H₄³⁺ as a rhombus: a lower bound from the local energy, built term by term

An electron moves around these fixed nuclei, with positions (x, y, z) in bohr:
  1: charge 1 at (0.87, 0, 0)
  2: charge 1 at (−0.87, 0, 0)
  3: charge 1 at (0, 0.5, 0)
  4: charge 1 at (0, −0.5, 0)
E is the ground-state energy. In atomic units, without the constant repulsion between the nuclei, H = −∇²/2 + V, where V is the sum over the nuclei of −(charge)/(distance from the nucleus). Write Δ for ∇².
A variational calculation with many Gaussians gives E ≈ −3.4669 (computed). The task is to prove a lower bound without a basis set.

Terms that are alike share a coefficient, and are written as sums:
  Σ is over all the nuclei
  Σ_A is over nuclei 1 and 2
  Σ_B is over nuclei 3 and 4
  Σ_K is over the pairs (1, 3), (1, 4), (2, 3) and (2, 4), 1.0 apart
  Σ_L is over the pair (3, 4), 1.0 apart
  Σ_T is over the triples (1, 3, 4) and (2, 3, 4)
Inside a sum, a, b and d are the electron's distances from the first, second and third nucleus. So |∇a| = 1 and Δa = 2/a, and c = ∇a·∇b is the cosine of the angle between the directions to the two nuclei. Also r² = x² + y² + z².

The local energy of φ = exp(−S) is
  W = Hφ/φ = V + ΔS/2 − |∇S|²/2.
For any state ψ, integration by parts gives ⟨ψ|H − W|ψ⟩ = ∫|∇ψ − ψ∇φ/φ|²/2 ≥ 0, so E ≥ inf W (Barta's inequality). Here S must be finite inside the region. It may have cusps, but no kink across a surface, which would add a delta function to W. W is concave in the coefficients of S, so optimizing them is a convex problem with one constraint for each configuration, and only a few constraints are active. Adding a multiple of f to S changes W at the rate Δf/2 − ∇S·∇f. It can raise the best bound by at most its coefficient times the sum of these rates, weighted by the active constraints' Lagrange multipliers. Limits are for ε → 0⁺. Where W diverges, the constraint is that its leading coefficient is not negative, and the rates are those of that coefficient. The rates use the printed coefficients. Multipliers and optimized values are only computed. The multipliers add up to 1, apart from those where W diverges, and negligible ones are left out. “Proved” means that W ≥ the bound was verified for all configurations by interval arithmetic on boxes, with 1/r as a coordinate far away, and with each pole bounded through its coefficient. Proved bounds are rounded down, and the gaps and their percentages come from the bounds and E as printed.

Start with S = α Σ_A(a) + β Σ_B(a), a product of orbitals on all the nuclei. W's poles at the nuclei must not be negative, so α ≥ 1 and β ≥ 1. But far away all the ∇a are parallel, so |∇S|² tends to at least 16, and the best bound is only −8. S needs each cusp only near its own nucleus.

Each new term comes from a scan of simple ones, with additive constants sized from the variational calculation. Every candidate in turn is added, with all the coefficients roughly optimized, and one is picked by how close its bound comes to the computed E, with a penalty for a long formula. The other candidates shown are sampled afterwards, favouring those that gain, but leaving out any that beat it or nearly tie. Pairs of the candidates shown are tried too, though some may be skipped. A pair is kept only if it looks clearly better than those tried that include the term picked and have no tiny coefficient. The search also tries dropping a term that it added earlier, or changing any additive constant in it. These tries are reported only when they are adopted.

Round 1. About 150 candidates are tried for a term γf, including these:
  f = Σ_L((a − b)⁴), Δf = Σ_L(8(a − b)³/a − 8(a − b)³/b + 24(1 − c)(a − b)²).
  f = 1/Σ(a), for which, with m for the sum, ∇m = Σ((1)∇a), Δm = Σ(2/a) and Δf = 2|∇m|²/m³ − Δm/m².
  f = Σ_K(1/(2 + ab)), Δf = Σ_K(−2a/(b(2 + ab)²) − 2b/(a(2 + ab)²) − 2c/(2 + ab)² + 2a²/(2 + ab)³ + 2b²/(2 + ab)³ + 4abc/(2 + ab)³).
  f = ln(0.7 Σ_A(exp(−1.2a)) + Σ_B(exp(−1.2a))).
  f = Σ_K((a − b)²), Δf = Σ_K(12 − 4a/b − 4b/a − 4c).
With all the coefficients optimized again:
  f | best γ | bound
  Σ_L((a − b)⁴) | −0.21 | −5.05
  1/Σ(a) | −4.0 | −6.85
  Σ_K(1/(2 + ab)) | −2.2 | −3.88
  ln(0.7 Σ_A(exp(−1.2a)) + Σ_B(exp(−1.2a))) | −1.3 | −3.56
  Σ_K((a − b)²) | −0.13 | −3.66
Keep ln(0.7 Σ_A(exp(−1.2a)) + Σ_B(exp(−1.2a))), so that S = α Σ_A(a) + β Σ_B(a) + γ ln(0.7 Σ_A(exp(−1.2a)) + Σ_B(exp(−1.2a))).
With γ = −1.35, β = 0.09 and α = 0.26, E ≥ −3.566 is proved, which leaves a gap of 0.099 to the computed E.
At the optimum, the active constraints are:
  (1) (0, 0, 0.51), 0.71 from nuclei 3 and 4: multiplier 0.64
  (2) (1.2, 0, 0), 0.33 from nucleus 1: multiplier 0.22
  (3) (0, 0.76, 0), 0.26 from nucleus 3: multiplier 0.14

Round 2. About 120 candidates are tried for a term δf, including these:
  f = Σ_B(1/(0.2 + a²)), Δf = Σ_B(8a²/(0.2 + a²)³ − 6/(0.2 + a²)²).
  f = x²/(0.5 + r²)², Δf = 2/(0.5 + r²)² − 28x²/(0.5 + r²)³ + 24r²x²/(0.5 + r²)⁴.
  f = Σ_K(ln(2 + (a − b)²)), Δf = Σ_K(4(a − b)/(a(2 + (a − b)²)) − 4(a − b)/(b(2 + (a − b)²)) + 4(1 − c)/(2 + (a − b)²) + 8(a − b)²(c − 1)/(2 + (a − b)²)²).
  f = Σ_L(1/(a + b)), Δf = Σ_L(−2/(a(a + b)²) − 2/(b(a + b)²) + 4(1 + c)/(a + b)³).
  f = ln(2 + r²), Δf = 6/(2 + r²) − 4r²/(2 + r²)².
  f = Σ_K(1/(a + b)), Δf = Σ_K(−2/(a(a + b)²) − 2/(b(a + b)²) + 4(1 + c)/(a + b)³).
With all the coefficients optimized again:
  f | rates at (1), (2), (3) | weighted sum | best δ | bound
  Σ_B(1/(0.2 + a²)) | 5.3, 3.3, −12 | 2.4 | 0.0097 | −3.544
  x²/(0.5 + r²)² | 1.7, −0.043, 0.86 | 1.2 | 0.032 | −3.543
  Σ_K(ln(2 + (a − b)²)) | 2.1, −3.2, −2.2 | 0.33 | 0.058 | −3.550
  Σ_L(1/(a + b)) | 0.33, 0.58, 0.86 | 0.46 | 0.018 | −3.558
  ln(2 + r²) | 0.58, −0.94, −0.19 | 0.14 | 0.49 | −3.511
  Σ_K(1/(a + b)) | 1.3, 2.9, 2.0 | 1.8 | 0.031 | −3.525
Keep ln(2 + r²), so that S = α Σ_A(a) + β Σ_B(a) + γ ln(0.7 Σ_A(exp(−1.2a)) + Σ_B(exp(−1.2a))) + δ ln(2 + r²).
With δ = 0.5, γ = −1.56, β = −0.087 and α = 0.112, E ≥ −3.513 is proved, which leaves a gap of 0.046.
At the optimum, the active constraints are:
  (1) (0.8, 0, 0.6), 0.60 from nucleus 1: multiplier 0.41
  (2) (1.14, 0.31, 0), 0.41 from nucleus 1: multiplier 0.32
  (3) (0, 0, 0), 0.50 from nuclei 3 and 4: multiplier 0.27
  (4) (ε, 0.5, 0), on nucleus 3: εW → β − 0.697γ − 1 (to three digits), multiplier 0.16

Round 3. About 120 candidates are tried for a term ηf, including these:
  f = Σ_A(a²/(1 + a)), Δf = Σ_A(6/(1 + a) − 6a/(1 + a)² + 2a²/(1 + a)³).
  f = Σ_K(a/(0.2 + b)), Δf = Σ_K(2/(a(0.2 + b)) − 2a/(b(0.2 + b)²) − 2c/(0.2 + b)² + 2a/(0.2 + b)³).
  f = Σ_A(√(0.5 + a²)), Δf = Σ_A(3/√(0.5 + a²) − a²/((0.5 + a²)√(0.5 + a²))).
  f = Σ_T(abd/(a + b + d)²).
  f = z²/(0.5 + r²)², Δf = 2/(0.5 + r²)² − 28z²/(0.5 + r²)³ + 24r²z²/(0.5 + r²)⁴.
  f = Σ_K(1/(a² + b²)), Δf = Σ_K(−12/(a² + b²)² + 8a²/(a² + b²)³ + 8b²/(a² + b²)³ + 16abc/(a² + b²)³).
With all the coefficients optimized again:
  f | rates at (1), (2), (3), (4) | weighted sum | best η | bound
  Σ_A(a²/(1 + a)) | −0.38, −0.70, 1.9, 0 | 0.13 | 0.11 | −3.499
  Σ_K(a/(0.2 + b)) | 1.4, 1.1, 2.5, −50 | −6.4 | no gain (meaning under about 1% of what is left to gain)
  Σ_A(√(0.5 + a²)) | −0.37, −0.69, 2.1, 0 | 0.19 | 0.080 | −3.500
  Σ_T(abd/(a + b + d)²) | −0.18, −0.17, −0.069, 0.50 | −0.067 | −0.023 | −3.511
  z²/(0.5 + r²)² | −0.26, 0.28, 4, 0 | 1.1 | 0.0024 | −3.510
  Σ_K(1/(a² + b²)) | 4.7, 4.6, −7.9, 0 | 1.3 | 0.0026 | −3.510
Keep Σ_A(a²/(1 + a)), so that S = α Σ_A(a) + β Σ_B(a) + γ ln(0.7 Σ_A(exp(−1.2a)) + Σ_B(exp(−1.2a))) + δ ln(2 + r²) + η Σ_A(a²/(1 + a)).
With η = 0.1, δ = 0.5, γ = −1.58, β = −0.1 and α = 0.044, E ≥ −3.501 is proved, which leaves a gap of 0.034.
At the optimum, the active constraints are:
  (1) (0.49, 0, 0.85), 0.93 from nucleus 1: multiplier 0.56
  (2) (0, 0, 0), 0.50 from nuclei 3 and 4: multiplier 0.27
  (3) (1.15, 0, 0), 0.28 from nucleus 1: multiplier 0.17
  (4) (ε, 0.5, 0), on nucleus 3: εW → β − 0.697γ − 1 (to three digits), multiplier 0.21
  (5) (0.87 + ε, 0, 0), on nucleus 1: εW → α − 0.606γ − 1 (to three digits), multiplier 0.12

Round 4. About 110 candidates are tried for a term ζf, including these:
  f = 1/Σ(1/(0.3 + a)), for which, with m for the sum, ∇m = Σ((−1/(0.3 + a)²)∇a), Δm = Σ(2/(0.3 + a)³ − 2/(a(0.3 + a)²)) and Δf = 2|∇m|²/m³ − Δm/m².
  f = Σ_L(ln(0.2 + (a − b)²)), Δf = Σ_L(4(a − b)/(a(0.2 + (a − b)²)) − 4(a − b)/(b(0.2 + (a − b)²)) + 4(1 − c)/(0.2 + (a − b)²) + 8(a − b)²(c − 1)/(0.2 + (a − b)²)²).
  f = y²/(0.2 + r²), Δf = 2/(0.2 + r²) − 14y²/(0.2 + r²)² + 8r²y²/(0.2 + r²)³.
  f = z²/√(2 + r²), Δf = −7z²/((2 + r²)√(2 + r²)) + 3r²z²/((2 + r²)²√(2 + r²)) + 2/√(2 + r²).
  f = Σ_L(ln(2 + (a − b)²)), Δf = Σ_L(4(a − b)/(a(2 + (a − b)²)) − 4(a − b)/(b(2 + (a − b)²)) + 4(1 − c)/(2 + (a − b)²) + 8(a − b)²(c − 1)/(2 + (a − b)²)²).
  f = Σ_L(1/(a + b)).
  f = Σ_K((a − b)²/(a + b)²), Δf = Σ_K(4(a − b)/(a(a + b)²) − 4(a − b)/(b(a + b)²) + 4(1 − c)/(a + b)² − 4(a − b)²/(a(a + b)³) − 4(a − b)²/(b(a + b)³) + 12(1 + c)(a − b)²/(a + b)⁴).
With all the coefficients optimized again:
  f | rates at (1), (2), (3), (4), (5) | weighted sum | best ζ | bound
  1/Σ(1/(0.3 + a)) | −0.22, 0.16, 0.12, 0.35, 0.39 | 0.061 | 0.13 | −3.497
  Σ_L(ln(0.2 + (a − b)²)) | 4.1, 20, 3.2, −1.7, 0 | 7.9 | 0.0011 | −3.496
  y²/(0.2 + r²) | 0.86, 5, 0.66, 0, 0 | 1.9 | 0.0056 | −3.494
  z²/√(2 + r²) | −1.4, 0.71, 0.55, 0, 0 | −0.50 | −0.0043 | −3.498
  Σ_L(ln(2 + (a − b)²)) | 0.41, 2, 0.32, −0.67, 0 | 0.68 | 0.016 | −3.493
  Σ_L(1/(a + b)) | 0.61, −4, 0.60, −1.0, 0 | −0.85 | −0.014 | −3.494
  Σ_K((a − b)²/(a + b)²) | 0.70, 2.5, −0.15, −8.0, −8.0 | −1.6 | −0.0025 | −3.497
Keep Σ_L(ln(2 + (a − b)²)), so that S = α Σ_A(a) + β Σ_B(a) + γ ln(0.7 Σ_A(exp(−1.2a)) + Σ_B(exp(−1.2a))) + δ ln(2 + r²) + η Σ_A(a²/(1 + a)) + ζ Σ_L(ln(2 + (a − b)²)).
With ζ = 0.015, η = 0.11, δ = 0.4, γ = −1.56, β = −0.073 and α = 0.056, E ≥ −3.495 is proved, which leaves a gap of 0.028.
At the optimum, the active constraints are:
  (1) (0.64, 0.63, 0.33), 0.73 from nucleus 3: multiplier 0.721
  (2) (0, 0, 0), 0.50 from nuclei 3 and 4: multiplier 0.19
  (3) (0, 0.74, 0), 0.24 from nucleus 3: multiplier 0.08
  (4) (0.4, 0, 0.8), 0.93 from nucleus 1: multiplier 0.009
  (5) (0.87 + ε, 0, 0), on nucleus 1: εW → α − 0.606γ − 1 (to three digits), multiplier 0.19

Round 5. Try other constants in the term Σ_A(a²/(1 + a)), written as Σ_A(a²/(k + a)):
  k = 0.5: −3.4991
  k = 3: −3.4810
  k = 5: −3.4826
Keep k = 3, so that S = α Σ_A(a) + β Σ_B(a) + γ ln(0.7 Σ_A(exp(−1.2a)) + Σ_B(exp(−1.2a))) + δ ln(2 + r²) + η Σ_A(a²/(3 + a)) + ζ Σ_L(ln(2 + (a − b)²)).
With ζ = 0.04, η = 0.3, δ = 0.27, γ = −1.592, β = −0.0723 and α = 0.0366, E ≥ −3.4813 is proved, which leaves a gap of 0.014.
At the optimum, the active constraints are:
  (1) (0.6, 0.8, 0), 0.67 from nucleus 3: multiplier 0.48
  (2) (0.18, 0.13, 0), 0.41 from nucleus 3: multiplier 0.29
  (3) (0, 1.06, 0), 0.56 from nucleus 3: multiplier 0.21
  (4) (0.94, 0, 0), 0.070 from nucleus 1: multiplier 0.02

Round 6. About 90 candidates are tried for a term κf, including these:
  f = Σ_L(ab/(a + b)), Δf = Σ_L(2a/(b(a + b)) + 2b/(a(a + b)) + 2c/(a + b) − 2a(2 + c)/(a + b)² − 2b(2 + c)/(a + b)² + 4ab(1 + c)/(a + b)³).
  f = ln(Σ(1/(3 + a²))), for which, with m for the sum, ∇m = Σ((−2a/(3 + a²)²)∇a), Δm = Σ(8a²/(3 + a²)³ − 6/(3 + a²)²) and Δf = Δm/m − |∇m|²/m².
  f = Σ_K(1/(a + b)).
  f = 1/Σ(a).
  f = ln(0.2 + r²), Δf = 6/(0.2 + r²) − 4r²/(0.2 + r²)².
  f = y²/(0.5 + r²), Δf = 2/(0.5 + r²) − 14y²/(0.5 + r²)² + 8r²y²/(0.5 + r²)³.
With all the coefficients optimized again:
  f | rates at (1), (2), (3), (4) | weighted sum | best κ | bound
  Σ_L(ab/(a + b)) | −0.31, 0.25, −0.39, −0.57 | −0.17 | −0.045 | −3.4753
  ln(Σ(1/(3 + a²))) | 0.19, −0.68, 0.37, 0.067 | −0.027 | −0.088 | −3.4792
  Σ_K(1/(a + b)) | 2.1, −4.3, 2.5, −11 | 0.066 | no gain
  1/Σ(a) | 0.23, −0.73, 0.26, −0.32 | −0.053 | −0.091 | −3.4774
  ln(0.2 + r²) | −2.1, 9.8, −2.4, −2.4 | 1.3 | 0.0057 | −3.4763
  y²/(0.5 + r²) | −1.2, 1.4, −2.0, 0.72 | −0.58 | −0.015 | −3.4754
Keep Σ_L(ab/(a + b)), so that S = α Σ_A(a) + β Σ_B(a) + γ ln(0.7 Σ_A(exp(−1.2a)) + Σ_B(exp(−1.2a))) + δ ln(2 + r²) + η Σ_A(a²/(3 + a)) + ζ Σ_L(ln(2 + (a − b)²)) + κ Σ_L(ab/(a + b)).
With κ = −0.045, ζ = 0.03, η = 0.324, δ = 0.197, γ = −1.59, β = −0.043 and α = 0.0377, E ≥ −3.4756 is proved, which leaves a gap of 0.0087.
At the optimum, the active constraints are:
  (1) (0.31, 0.14, 0.21), 0.52 from nucleus 3: multiplier 0.36
  (2) (0, 0.4, 1.2), 1.2 from nucleus 3: multiplier 0.21
  (3) (0, 0.97, 0), 0.47 from nucleus 3: multiplier 0.21
  (4) (0.6, 0.7, 0), 0.63 from nucleus 3: multiplier 0.2
  (5) (0.97, 0, 0), 0.10 from nucleus 1: multiplier 0.02
  (6) (ε, 0.5, 0), on nucleus 3: εW → β − 0.697γ − 0.667ζ + κ − 1 (to three digits), multiplier 0.17

Round 7. About 80 candidates are tried for a term νf, including these:
  f = Σ_B(ln(0.2 + a)), Δf = Σ_B(2/(a(0.2 + a)) − 1/(0.2 + a)²).
  f = ln(0.2 + r²).
  f = x²/√(2 + r²), Δf = −7x²/((2 + r²)√(2 + r²)) + 3r²x²/((2 + r²)²√(2 + r²)) + 2/√(2 + r²).
  f = Σ_K(ln(0.5 + (a − b)²)), Δf = Σ_K(4(a − b)/(a(0.5 + (a − b)²)) − 4(a − b)/(b(0.5 + (a − b)²)) + 4(1 − c)/(0.5 + (a − b)²) + 8(a − b)²(c − 1)/(0.5 + (a − b)²)²).
  f = Σ_L((a − b)²), Δf = Σ_L(12 − 4a/b − 4b/a − 4c).
  f = 1/Σ(a).
With all the coefficients optimized again:
  f | rates at (1), (2), (3), (4), (5), (6) | weighted sum | best ν | bound
  Σ_B(ln(0.2 + a)) | 1.3, −2.0, −2.1, −1.5, −2.1, 5.0 | 0.12 | no gain
  ln(0.2 + r²) | 4.0, −2.3, −2.4, −1.8, −2.5, 0 | 0.043 | no gain
  x²/√(2 + r²) | 0.37, 0.53, 0.58, −0.28, −2.0, 0 | 0.27 | 0.0047 | −3.4745
  Σ_K(ln(0.5 + (a − b)²)) | 7.4, 3.0, −1.5, 1.3, −26, −2.7 | 2.3 | 0.0025 | −3.4720
  Σ_L((a − b)²) | 2.2, 0.42, −2.9, −1.0, 0.84, −2.0 | −0.25 | −0.0030 | −3.4749
  1/Σ(a) | −0.345, 0.202, 0.272, 0.207, −0.0478, −0.111 | −0.0031 | no gain
Keep Σ_K(ln(0.5 + (a − b)²)), so that S = α Σ_A(a) + β Σ_B(a) + γ ln(0.7 Σ_A(exp(−1.2a)) + Σ_B(exp(−1.2a))) + δ ln(2 + r²) + η Σ_A(a²/(3 + a)) + ζ Σ_L(ln(2 + (a − b)²)) + κ Σ_L(ab/(a + b)) + ν Σ_K(ln(0.5 + (a − b)²)).
With ν = 0.0025, κ = −0.054, ζ = 0.028, η = 0.33, δ = 0.18, γ = −1.613, β = −0.0444 and α = 0.0309, E ≥ −3.4722 is proved, which leaves a gap of 0.0053.
At the optimum, the active constraints are:
  (1) (0, 0.9, 0.9), 0.98 from nucleus 3: multiplier 0.3
  (2) (0.79, 0.46, 0), 0.47 from nucleus 1: multiplier 0.25
  (3) (0.27, 0.35, 0.31), 0.44 from nucleus 3: multiplier 0.22
  (4) (0, 0.2, 0.3), 0.42 from nucleus 3: multiplier 0.21
  (5) (0.97, 0, 0), 0.10 from nucleus 1: multiplier 0.02
  (6) (ε, 0.5, 0), on nucleus 3: εW → β − 0.697γ − 0.667ζ + κ − 2.66ν − 1 (to three digits), multiplier 0.16

Round 8. About 70 candidates are tried for a term τf, including these:
  f = Σ_L(ln(0.2 + ab)), Δf = Σ_L(2a/(b(0.2 + ab)) + 2b/(a(0.2 + ab)) + 2c/(0.2 + ab) − a²/(0.2 + ab)² − b²/(0.2 + ab)² − 2abc/(0.2 + ab)²).
  f = Σ_B(ln(0.2 + a²)), Δf = Σ_B(6/(0.2 + a²) − 4a²/(0.2 + a²)²).
  f = Σ_K(1/(0.5 + ab)), Δf = Σ_K(−2a/(b(0.5 + ab)²) − 2b/(a(0.5 + ab)²) − 2c/(0.5 + ab)² + 2a²/(0.5 + ab)³ + 2b²/(0.5 + ab)³ + 4abc/(0.5 + ab)³).
One more from the sample is left out, because its weighted sum of rates is unreliable.
With all the coefficients optimized again:
  f | rates at (1), (2), (3), (4), (5), (6) | weighted sum | best τ | bound
  Σ_L(ln(0.2 + ab)) | −2.2, −1.1, 0.74, 1.5, −2.1, 5.0 | 0.30 | 0.0040 | −3.4712
  Σ_B(ln(0.2 + a²)) | −4.2, −2.0, 2.6, 4.8, −4.1, 0 | −0.26 | −0.0022 | −3.4717
  Σ_K(1/(0.5 + ab)) | 3.7, 2.1, 0.085, −1.8, −36, −8.0 | −0.72 | −0.0019 | −3.4713
Keep Σ_L(ln(0.2 + ab)), so that S = α Σ_A(a) + β Σ_B(a) + γ ln(0.7 Σ_A(exp(−1.2a)) + Σ_B(exp(−1.2a))) + δ ln(2 + r²) + η Σ_A(a²/(3 + a)) + ζ Σ_L(ln(2 + (a − b)²)) + κ Σ_L(ab/(a + b)) + ν Σ_K(ln(0.5 + (a − b)²)) + τ Σ_L(ln(0.2 + ab)).
With τ = 0.004, ν = 0.0025, κ = −0.075, ζ = 0.021, η = 0.333, δ = 0.19, γ = −1.6124, β = −0.0474 and α = 0.0313, E ≥ −3.4714 is proved, which leaves a gap of 0.0045.

In all, S = 0.0313 Σ_A(a) − 0.0474 Σ_B(a) − 1.6124 ln(0.7 Σ_A(exp(−1.2a)) + Σ_B(exp(−1.2a))) + 0.19 ln(2 + r²) + 0.333 Σ_A(a²/(3 + a)) + 0.021 Σ_L(ln(2 + (a − b)²)) − 0.075 Σ_L(ab/(a + b)) + 0.0025 Σ_K(ln(0.5 + (a − b)²)) + 0.004 Σ_L(ln(0.2 + ab))
gives E ≥ −3.4714. The gap is 0.13% of the binding energy, −E.